The ground-state spin of Fe₁₃ as an elongated hexagonal pyramid

All 13 sites are Fe³⁺ (s = 5/2). H = Σ J Sᵢ·Sⱼ over 24 bonds (model values, cm⁻¹):
J = 20 on the path 1–2–…–6, the path 7–8–…–12, 1–6, 1–7, 1–13, 2–8, 2–13, 3–9, 3–13, 4–10, 4–13, 5–11, 5–13, 6–12, 6–13, 7–12
Without diagonalizing, which total spin from 1/2 to 65/2 has the least energy E(S)? M is the total Sᶻ.

Bounds, including those in the coupled state's steps, are rounded outwards (lower ones down, upper ones up). Differences and the percentage come from the printed bounds.

Lieb–Mattis fails on the loop 1–2–13–1, with its 3 antiferromagnetic bonds. A best collinear state turns 2, 4, 6, 7, 9, 11 down and frustrates 1–13, 3–13, 5–13, for an energy −3000 + 2×375 = −2250 and |M| = 5/2.

S(A) sums the spins on the sites A, and a ⊗ b → c gives the sizes of two spins and of their sum. In a coupled state Sᵢ acts as gᵢS(A) (projection theorem), with g = 1 at first. Joining A to B adds the energy K times the product S(A)·S(B), where K = Σ J gᵢgⱼ over the bonds between them:
  Align S(1,8,12) to 15/2: g = 1/3.
  Align S(2,4,6) to 15/2: g = 1/3.
  Align S(5,10) to 5: g = 1/2.
  S(2,4,6) with S₁₃, 15/2 ⊗ 5/2 → 7: product (56 − 63.75 − 8.75)/2 = −8.25, K = 3×20×(1/3) = 20, energy −165; g scales by (63.75 − 8.25)/56 = 111/112 and 1/112.
  S(1,8,12) with S₇, 15/2 ⊗ 5/2 → 5: product (30 − 63.75 − 8.75)/2 = −21.25, K = 3×20×(1/3) = 20, energy −425; g scales by (63.75 − 21.25)/30 = 17/12 and −5/12.
  S(1,7,8,12) with S(5,10), 5 ⊗ 5 → 10: product (110 − 30 − 30)/2 = 25, K = 0, energy 0; g scales by 1/2 and 1/2.
  S(1,5,7,8,10,12) with S₁₁, 10 ⊗ 5/2 → 15/2: product (63.75 − 110 − 8.75)/2 = −27.5, K = 2×20×(1/4) + 20×(17/72) = 265/18, energy −14575/36; g scales by (110 − 27.5)/63.75 = 22/17 and −5/17.
  S(1,5,7,8,10,11,12) with S₃, 15/2 ⊗ 5/2 → 10: product (110 − 63.75 − 8.75)/2 = 18.75, K = 0, energy 0; g scales by (63.75 + 18.75)/110 = 3/4 and 1/4.
  S(1,3,5,7,8,10,11,12) with S₉, 10 ⊗ 5/2 → 15/2: product (63.75 − 110 − 8.75)/2 = −27.5, K = 20×(1/4) + 20×(11/48) + 20×(33/136) = 2945/204, energy < −396.99; g scales by (110 − 27.5)/63.75 = 22/17 and −5/17.
  S(1,3,5,7…12) with S(2,4,6,13), 15/2 ⊗ 7 → 1/2: product (0.75 − 63.75 − 56)/2 = −59.5, K > 18.5041, energy < −1100.99.
So min E ≤ −165 − 425 − 14575/36 − 396.99 − 1100.99 < −2492.8, with S = 1/2. A matrix-product state certifies E(1/2) ≤ −2589.4. Any sector with a lower bound above that is out.

Split H − 90M into solvable pieces and their symmetry images, whose minima add up to a lower bound. M′ is a piece's own M:
  8 S₇·S₈ − 15M′ is least at 5/2 ⊗ 5/2 → 1: 8×(−7.75) − 15×1 = −77; likewise S₇·S₁₂, S₈·S₉, S₉·S₁₀, S₁₀·S₁₁ and S₁₁·S₁₂
  S₇·S(8,12) is least at 5/2 ⊗ 5 → 5/2: −15; likewise S₈·S(7,9), S₉·S(8,10), S₁₀·S(9,11), S₁₁·S(10,12) and S₁₂·S(7,11)
  5 S(1,2,13)² − 15M′ is least at spin 1/2: 5×0.75 − 15×(1/2) = −3.75; likewise S(1,6,13)², S(2,3,13)², S(3,4,13)², S(4,5,13)² and S(5,6,13)²
  10 S(1,8)·S(2,7) − 30M′ is least at 5 ⊗ 5 → 2: 10×(−27) − 30×2 = −330 [6 images]
Bonds in several pieces get their full J: 2×10 = 20 on 1–2, 1–7, 1–13; 10 + 8 + 2×1 = 20 on 7–8 (and bonds equivalent by symmetry). The pieces' fields total 2×30 + 2×15 = 90 on 1…12; 6×15 = 90 on 13. Subtract the squares' s(s+1) terms, 787.5. The sum is −6×77 − 6×15 − 6×3.75 − 6×330 − 787.5 = −3342, so at M = S, E(S) ≥ −3342 + 90S. That reaches −2589.4 at S ≈ 8.36, and excludes S ≥ 17/2.

A moment bound minimizes ⟨H⟩ requiring only ⟨O†O⟩ ≥ 0 for spin polynomials O of a given degree (at degree 3, scalars and vectors on connected sites), and that S² acts as S(S+1) in the moments used. Optimality adds two facts about a sector's lowest state: ⟨[H, Sᵢ·Sⱼ×Sₖ]⟩ = 0, and ⟨[O, [H, O]]⟩ ≥ 0 for O = Σ c Sᵢ·Sⱼ. Certified bounds on E(S) (costs are for S = 1/2), with a dash where one wasn't run:
S | multiplets | degree 1 (12 moments, <0.1 s) ≥ | degree 2 (322, 0.4 s) ≥ | + optimality (322, 0.7 s) ≥ | + degree 3 (1966, 6 s) ≥ | trial ≤
1/2 | 2.1×10⁷ | −3255.6 | −2598.9 | −2597.5 | −2591.5 | −2589.4
3/2 | 4.0×10⁷ | −3240.6 | −2584.1 | −2582.8 | −2576.9 | −2573.8
5/2 | 5.6×10⁷ | −3215.7 | −2558.6 | – | – | –
7/2 | 6.9×10⁷ | −3180.7 | −2522.9 | – | – | –
9/2 | 7.7×10⁷ | −3135.7 | −2477.0 | – | – | –
11/2 | 8.1×10⁷ | −3080.7 | −2420.9 | – | – | –
13/2 | 8.0×10⁷ | −3015.7 | −2354.6 | – | – | –
15/2 | 7.6×10⁷ | −2940.7 | −2278.0 | – | – | –
17/2 | 6.9×10⁷ | −2855.7 | −2191.2 | – | – | –
The spins not listed are already excluded.

Degree 1 removes none; degree 2 removes S = 3/2 to 15/2. E(1/2) is enclosed to 2.1 cm⁻¹ (0.081% of 2589.4). So the ground state has S = 1/2, and not the collinear 5/2. The lowest level of another spin lies between −2576.9 + 2589.4 = 12.5 and −2573.8 + 2591.5 = 17.7 cm⁻¹ higher.

Uncertified, symmetrized ⟨Sᵢ·Sⱼ⟩ at S = 1/2 in the last relaxation (trial state in brackets), for one bond of each symmetry class: −6.20 (−6.22) on 1–2, −6.86 (−6.87) on 1–7, −1.69 (−1.64) on 1–13, −6.85 (−6.84) on 7–8.